The band edge of a layered potential

(a) A particle on the line has H = −d²/dx² + V (ħ²/2m = 1). V is periodic, and each period has layers of widths w = (1, 1/4, 1) and heights h = (0, 2, 8). Enclose the bottom E₀ of the spectrum.
(b) As in (a), with h = (0, 4, 8).
(c) As in (a), with h = (0, 16, 8).

Bounds are rounded outwards (lower ones down, upper ones up), the free gap is rounded down, and the rank-one test's sum is rounded up. Percentages come from the rounded numbers as printed.

(a) The bottom belongs to a periodic function, and H ≥ V + W′ − W² for any W. The mean of V is μ = (1/2 + 8)/(9/4) = 34/9, an upper bound. With W′ = μ − V, W passes the interfaces at 0, 34/9, 38/9, 0 plus a constant, so centring it gives E₀ ≥ 34/9 − (19/9)² = −55/81 > −0.680, no better than min V.

On one period −d²/dx² ≥ Δ(1 − |1⟩⟨1|), with Δ ≤ 4π²/(Σw)², the free gap, and |1⟩ the normalized constant. By Cauchy–Schwarz, H ≥ E if E < Δ and Σw/(h + Δ − E) ≤ Σw/Δ. Here 64π²/81 > 15/2 = Δ, and E = 11/5 passes the rank-one test: 10/53 + 5/146 + 10/133 ≤ 0.2982 ≤ 3/10. So E₀ ≥ 11/5 = 2.2.

For an upper bound let g be periodic with mean zero and g″ = V − μ, so that ∫Vg = −∫g′². At depth t in each layer, the first-order correction is
  g = −5/108 + 20t/9 − 17t²/9: ∫g′² = 316/243, ∫g² = 4247/19440
  g = 31/108 − 14t/9 − 8t²/9: ∫g′² = 193/243, ∫g² = 427/77760
  g = −17/108 − 2t + 19t²/9: ∫g′² = 364/243, ∫g² = 1501/6480
In all ∫g′² = 97/27, ∫g² = 11809/25920 and ∫(V − μ)g² = 521/3645. So 1 + (3/4)g gives E₀ ≤ 34/9 + (−485/144 + 521/6480)/(9/4 + 11809/46080) < 2.467.

So 2.200 ≤ E₀ ≤ 2.467, a gap of 20% of the depth below V's mean (1.33). Numerically (uncertified) E₀ ≈ 2.4449. On the same scale the lower bounds −0.680 and 2.200 miss it by 235% and 18%, and the upper bounds 3.778 and 2.467 by 100% and 1.7%.

(b) The mean of V is μ = (1 + 8)/(9/4) = 4, an upper bound. With W′ = μ − V, W passes the interfaces at 0, 4, 4, 0 plus a constant, so centring it gives E₀ ≥ 4 − 2² = 0, no better than min V.

Here 64π²/81 > 15/2 = Δ, and E = 19/8 passes the rank-one test: 8/41 + 2/73 + 8/105 ≤ 0.2988 ≤ 3/10. So E₀ ≥ 19/8 = 2.375.

At depth t in each layer, the first-order correction is
  g = 20t/9 − 2t²: ∫g′² = 112/81, ∫g² = 272/1215
  g = 2/9 − 16t/9: ∫g′² = 64/81, ∫g² = 1/243
  g = −2/9 − 16t/9 + 2t²: ∫g′² = 112/81, ∫g² = 272/1215
In all ∫g′² = 32/9, ∫g² = 61/135 and ∫(V − μ)g² = 0. So 1 + (4/5)g gives E₀ ≤ 4 + (−256/75)/(9/4 + 976/3375) = 91036/34279 < 2.656.

So 2.375 ≤ E₀ ≤ 2.656, a gap of 21% of the depth below V's mean (1.36). Numerically (uncertified) E₀ ≈ 2.6379. On the same scale the lower bounds 0.000 and 2.375 miss it by 194% and 19%, and the upper bounds 4.000 and 2.656 by 100% and 1.3%.

(c) The mean of V is μ = (4 + 8)/(9/4) = 16/3, an upper bound. With W′ = μ − V, W passes the interfaces at 0, 16/3, 8/3, 0 plus a constant, so centring it gives E₀ ≥ 16/3 − (8/3)² = −16/9 > −1.78, no better than min V.

Here 64π²/81 > 15/2 = Δ, and E = 8/3 passes the rank-one test: 6/29 + 3/250 + 6/77 ≤ 0.2969 ≤ 3/10. So E₀ ≥ 8/3 > 2.66.

At depth t in each layer, the first-order correction is
  g = 5/18 + 20t/9 − 8t²/3: ∫g′² = 208/81, ∫g² = 1487/4860
  g = −1/6 − 28t/9 + 16t²/3: ∫g′² = 76/81, ∫g² = 1043/19440
  g = −11/18 − 4t/9 + 4t²/3: ∫g′² = 112/81, ∫g² = 1103/4860
In all ∫g′² = 44/9, ∫g² = 1267/2160 and ∫(V − μ)g² = −184/405. So 1 + g gives E₀ ≤ 16/3 + (−44/9 − 184/405)/(9/4 + 1267/2160) = 21136/6127 < 3.45.

So 2.66 ≤ E₀ ≤ 3.45, a gap of 41% of the depth below V's mean (1.95). Numerically (uncertified) E₀ ≈ 3.379. On the same scale the lower bounds −1.78 and 2.66 miss it by 265% and 37%, and the upper bounds 5.34 and 3.45 by 101% and 3.6%.